Randomly cut springs in a harmonic breathing kagome lattice: the zero-point energy

Atoms of mass 1 on the infinite breathing kagome lattice (up and down triangles share corners) have one displacement x each. A site has 2 up bonds and 2 down bonds. A bond costs ½K(x_i − x_j)², with K = 1 (up) and 3 (down). Independently, with probability 1/5, each bond is removed.
Bound the quantum ground-state energy per atom, e, with ħ = 1.

Bounds and ranges, including those in percent, are rounded outwards (lower ends down, upper ends up). Gaps and other percentages come from the printed bounds.

Let ξ = 1 or 0 be the factor on a bond's stiffness, so that ξ_k = ⟨ξᵏ⟩ = 0.8 for every k ≥ 1. With D the force-constant matrix in mass-weighted coordinates, e = ½ tr √D per atom. This is 1.325475 to 1.325503 if every ξ = 1, and 0 if every ξ = 0. It is jointly concave in the ξ's and, as a trace norm, jointly convex in their square roots. By Jensen's inequality, the uniform crystal with ξ = 0.8 gives e ≤ 1.186, and that with ξ = 0.64 = ⟨√ξ⟩² gives e ≥ 1.060. The latter is also the energy of two pure domains, up to rounding.

At most μ₀ = 1 mode per atom can have ω > 0. The moments μ_k = tr Dᵏ per atom are sums over closed walks on the springs. Staying on one has the weight K(1/m_i + 1/m_j), and stepping to another at the same atom ±K/m. Using one bond j times brings a factor ξ_j:
μ₁ = 8ξ₁ = 6.4
μ₂ = 40ξ₂ + 44ξ₁² = 60.16
μ₃ = 224ξ₃ + 624ξ₁ξ₂ + 88ξ₁³ = 623.616
μ₄ = 1312ξ₄ + 4544ξ₁ξ₃ + 2124ξ₂² + 2904ξ₁²ξ₂ − 264ξ₁⁴ = 6695.8336
μ₅ = 7808ξ₅ + 32960ξ₁ξ₄ + 31600ξ₂ξ₃ + 29200ξ₁²ξ₃ + 22200ξ₁ξ₂² − 2160ξ₁⁵ = 73173.8112

Now 2e sums ω over the modes, and μ_k sums ω²ᵏ. By Hölder's inequality, e ≤ ½√(μ₀μ₁) ≤ 1.2650 and e ≥ ½√(μ₁³/μ₂) ≥ 1.0437. Polynomials that are nonnegative for ω ≥ 0 and have no odd power beyond ω, summed over the modes, do better:
(ω − 1.5)²(ω − 3.5)²(ω² + 10ω + 30.25) = ω⁶ − 34.25ω⁴ + 576.4375ω² − 1312.5ω + 833.765625 ≥ 0, so 2625e ≤ 833.765625μ₀ + 576.4375μ₁ − 34.25μ₂ + μ₃, or e ≤ 1.1757.
ω(ω − 2)²(ω − 3.5)²(596ω³ + 6556ω² + 25589ω + 37268) = 596ω⁸ − 20154ω⁶ + 246757.25ω⁴ − 1615775ω² + 1826132ω ≥ 0, so 3652264e ≥ 1615775μ₁ − 246757.25μ₂ + 20154μ₃ − 596μ₄, or e ≥ 1.1153.

Such polynomials with n double roots need the moments up to μ_2n, and the best roots are Gauss nodes. The moments are exact, from an expansion in the fluctuations of ξ with the listed number of terms.
n | μ_2n/μ_(2n−1) | terms | e ≥ | e ≤ | gap/upper bound | seconds from n − 1 to n
2 | 10.7 | 95 | 1.122 | 1.173 | 4.3% | 0.004
3 | 11.1 | 629 | 1.1417 | 1.1631 | 1.8% | 0.007
4 | 11.2 | 3908 | 1.1496 | 1.1600 | 0.90% | 0.02
5 | 11.3 | 23392 | 1.1523 | 1.1587 | 0.55% | 0.1
6 | 11.4 | 138512 | 1.1542 | 1.1581 | 0.34% | 1
7 | 11.5 | 808556 | 1.15514 | 1.15776 | 0.23% | 6
In all, 1.15514 ≤ e ≤ 1.15776.

The random mixture lies 8.9% to 9.2% above two pure domains. At other probabilities, with n = 6:
probability | μ₁ | μ₂ | e ≥ | e ≤ | excess over domains
0.1 | 7.2 | 71.64 | 1.24272 | 1.24517 | 4.1% to 4.4%
0.25 | 6 | 54.75 | 1.1068 | 1.1118 | 11.3% to 11.9%
0.5 | 4 | 31 | 0.8256 | 0.8423 | 24.5% to 27.1%
0.75 | 2 | 12.75 | 0.45335 | 0.45572 | 36.8% to 37.6%
0.9 | 0.8 | 4.44 | 0.189029 | 0.189192 | 42.6% to 42.8%